Bounds on ground-state correlations in the spinless t–V model on a chain with triangles and five sites per cell at n = 3/5

Spinless fermions move on an infinite one-dimensional lattice with sites A, B, C, D and E in each cell. Each cell's bonds, with the far end's cell offset in brackets, are of three types:
  α: A–C, A–E, C–A(1), E–A(1)
  β: B–C, B–E, C–D, D–E
  γ: C–E
Coordination numbers are 4 for A, 2 for B and D, and 5 for C and E.

  H = Σ_bonds [−t T_ij + V n_i n_j],

with T_ij = c†_i c_j + h.c. and n_i = c†_i c_i. Here t = 1 and V = −0.5. There are n = 3/5 fermions per site, or 3 per cell, and e is the ground-state energy per site. What can be proved about ⟨n(A0) n(C0)⟩ and ⟨T(A0,C0)⟩ and about other local means, in any ground state averaged over the translations and point symmetries of H? Sites are named by position, so B1 is site B of cell 1.

Bounds and proved ranges are rounded outwards (lower ends down, upper ends up), and a tiny safety margin can shift even round values. Percentages and ratios come from the printed numbers.

The state's expectation values (moments) have the given density, and obey four more kinds of constraint. Minimizing and maximizing a mean over all symmetric moments that do so is a semidefinite program, whose dual certifies the range.

Positivity: ⟨O†O⟩ ≥ 0 for every O on one bond, and for all linear combinations of the following. Operators are taken from windows: those of radius 0 to 5, counted in bonds, around the site A0 hold 1, 5, 11, 15, 21 and 25 sites. The largest supplies c_i. That of radius 3 supplies n_i; c†_i c_j; c_i c_j; ñ_i c_j; ñ_i c_l. Here a pair i, j is a bond; l is two bonds from i; ñ_i = n_i − ½. Adjoints are included. Positivity is also imposed for all O on the sites A0 B0 C0 D0 E0 A1. These involve 845 moments and give e ≥ −0.91094.

Energy: a ground state lies below every trial state. Uncorrelated sites, filled at random, have energy −0.324. A Hartree–Fock state in a doubled cell (densities that differ by up to 0.54 on equivalent sites) gives e ≤ −0.90011. A matrix-product state of bond dimension 16 gives e ≤ −0.90043. Large domains of trial states with densities 1/5 and 4/5 give e ≤ −0.90737. So the moments' energy is held below −0.90737.

Stationarity: ⟨[H, O]⟩ = 0 for every number-conserving O. A search among O of low degree gave 24 independent equations with no new moments, raising the bound to −0.91065. Of six simple examples, the three most violated without stationarity follow.
O = c†_i c_j − h.c., with i = C0, j = B0, gives after merging equivalent terms
  −2⟨n(B0)⟩ + 2⟨n(C0)⟩ − 2⟨T(A0,B0)⟩ − ⟨T(B0,C0)⟩ − ⟨T(B0,D0)⟩ + ⟨T(C0,E0)⟩ − ⟨n(A0) T(B0,C0)⟩ − 0.5⟨n(B0) T(C0,D0)⟩ = 0.
From the best trial state's unrounded means these terms are about −1.07, 1.32, 0.24, −0.37, 0.26, −0.01, −0.24 and −0.13, which cancel to two decimals. Without stationarity, the moments found at the lowest and highest ⟨n(A0) n(C0)⟩ make it −0.08 and 0.11.
O = n_k c†_i c_j − h.c., with i = B0, j = C0, k = E0, gives after merging equivalent terms
  2⟨n(B0) n(C0)⟩ − 2⟨n(C0) n(E0)⟩ + 2⟨n(C0) T(A0,B0)⟩ + ⟨n(C0) T(B0,D0)⟩ − ⟨n(B0) T(C0,E0)⟩ + ⟨n(C0) T(B0,E0)⟩ + ⟨n(A0) n(C0) T(B0,E0)⟩ − ⟨T(A0,B0) T(C0,E0)⟩ + 0.5⟨n(B0) n(C0) T(D0,E0)⟩ + ⟨T(B0,C0) T(D0,E0)⟩ = 0.
From the best trial state's unrounded means these terms are about 0.79, −0.92, −0.37, −0.33, 0.20, 0.26, 0.23, 0.01, 0.13 and −0.004, which cancel to two decimals. Without stationarity, the moments found at the lowest and highest ⟨n(A0) n(C0)⟩ make it 0.07 and −0.09.
O = n_k c†_i c_j − h.c., with i = C0, j = B0, k = D0, gives after merging equivalent terms
  2⟨n(B0) n(C0)⟩ − 2⟨n(B0) n(D0)⟩ − 2⟨n(B0) T(A0,D0)⟩ − 1.5⟨n(B0) T(C0,D0)⟩ − ⟨n(C0) T(B0,D0)⟩ + ⟨n(B0) T(C0,E0)⟩ − ⟨n(A0) n(B0) T(C0,D0)⟩ + ⟨T(B0,C0) T(D0,E0)⟩ = 0.
From the best trial state's unrounded means these terms are about 0.79, −0.66, 0.36, −0.39, 0.33, −0.20, −0.23 and −0.004, which cancel to two decimals. Without stationarity, the moments found at the lowest and highest ⟨n(A0) n(C0)⟩ make it −0.07 and 0.08.

Stability: the state is a ground state of H − μN for some chemical potential μ, so ⟨O†[H − μN, O]⟩ ≥ 0. This is imposed for linear combinations of one-site operators from the window of radius 3. Since μ is unknown, they have to conserve N. For Hermitian O it is the sum rule ⟨[O, [H, O]]⟩ ≥ 0:
  O = n(A0) gives 4⟨T(A0,C0)⟩ ≥ 0.

The table has the proved ranges as constraints are added, and then as some are weakened again.
constraints | ⟨n(A0) n(C0)⟩ | ⟨T(A0,C0)⟩ | seconds
single bonds and energy | 0.0000 to 0.9306 | −0.3304 to 1.0000 | <0.1
positivity and energy | 0.4152 to 0.5117 | 0.2421 to 0.3213 | 9
+ stationarity | 0.4469 to 0.4902 | 0.2653 to 0.2873 | 8
+ stability | 0.4469 to 0.4902 | 0.2653 to 0.2873 | 8
all four, with the mean-field ceiling −0.90011 | 0.4159 to 0.5198 | 0.2541 to 0.2959 | 8
no energy ceiling | 0.0353 to 0.7758 | −0.0001 to 0.3538 | 6
no energy ceiling and no stability | 0.0330 to 0.7758 | −0.3504 to 0.3538 | 6
For ⟨n(A0) n(C0)⟩, stationarity narrows the range by 55%. With no ceiling it is 17 times as wide. For ⟨T(A0,C0)⟩, stationarity narrows the range by 72%. With no ceiling it is 16 times as wide, and there stability cuts 50% of the range.

With all constraints, the proved ranges are these, beside uncertified values.
mean | bonds apart | proved range | best trial state | mean field
⟨n(A0)⟩ | 0 | 0.599 to 0.748 | 0.609 | 0.785
⟨n(B0)⟩ | 0 | 0.494 to 0.554 | 0.535 | 0.521
⟨n(C0)⟩ | 0 | 0.608 to 0.667 | 0.661 | 0.586
⟨T(A0,C0)⟩ | 1 | 0.2653 to 0.2873 | 0.2776 | 0.2729
⟨T(C0,E0)⟩ | 1 | −0.023 to 0.121 | −0.011 | 0.173
⟨T(B0,C0)⟩ | 1 | 0.355 to 0.382 | 0.374 | 0.374
⟨T(C0,C1)⟩ | 2 | −0.180 to 0.123 | −0.026 | −0.030
⟨T(A0,B0)⟩ | 2 | −0.216 to −0.094 | −0.120 | −0.265
⟨n(A0) n(C0)⟩ | 1 | 0.4469 to 0.4902 | 0.4596 | 0.4418
⟨n(B0) n(C0)⟩ | 1 | 0.353 to 0.401 | 0.397 | 0.341
⟨n(C0) n(E0)⟩ | 1 | 0.381 to 0.467 | 0.460 | 0.349
⟨n(C0) n(C1)⟩ | 2 | 0.338 to 0.513 | 0.504 | 0.275
⟨n(B0) n(D0)⟩ | 2 | 0.283 to 0.355 | 0.331 | 0.291
⟨n(A0) n(A1)⟩ | 2 | 0.420 to 0.556 | 0.449 | 0.608

The ranges prove, for instance, ⟨n(A0)⟩ > ⟨n(B0)⟩, ⟨n(C0)⟩ > ⟨n(B0)⟩, ⟨T(B0,C0)⟩ > ⟨T(A0,C0)⟩ and ⟨n(A0) n(C0)⟩ > ⟨n(B0) n(C0)⟩. They exclude the mean-field value of 9 of these means. The energy itself is known to 0.56% of the 0.58337 gained over the uncorrelated sites: −0.91065 ≤ e ≤ −0.90737.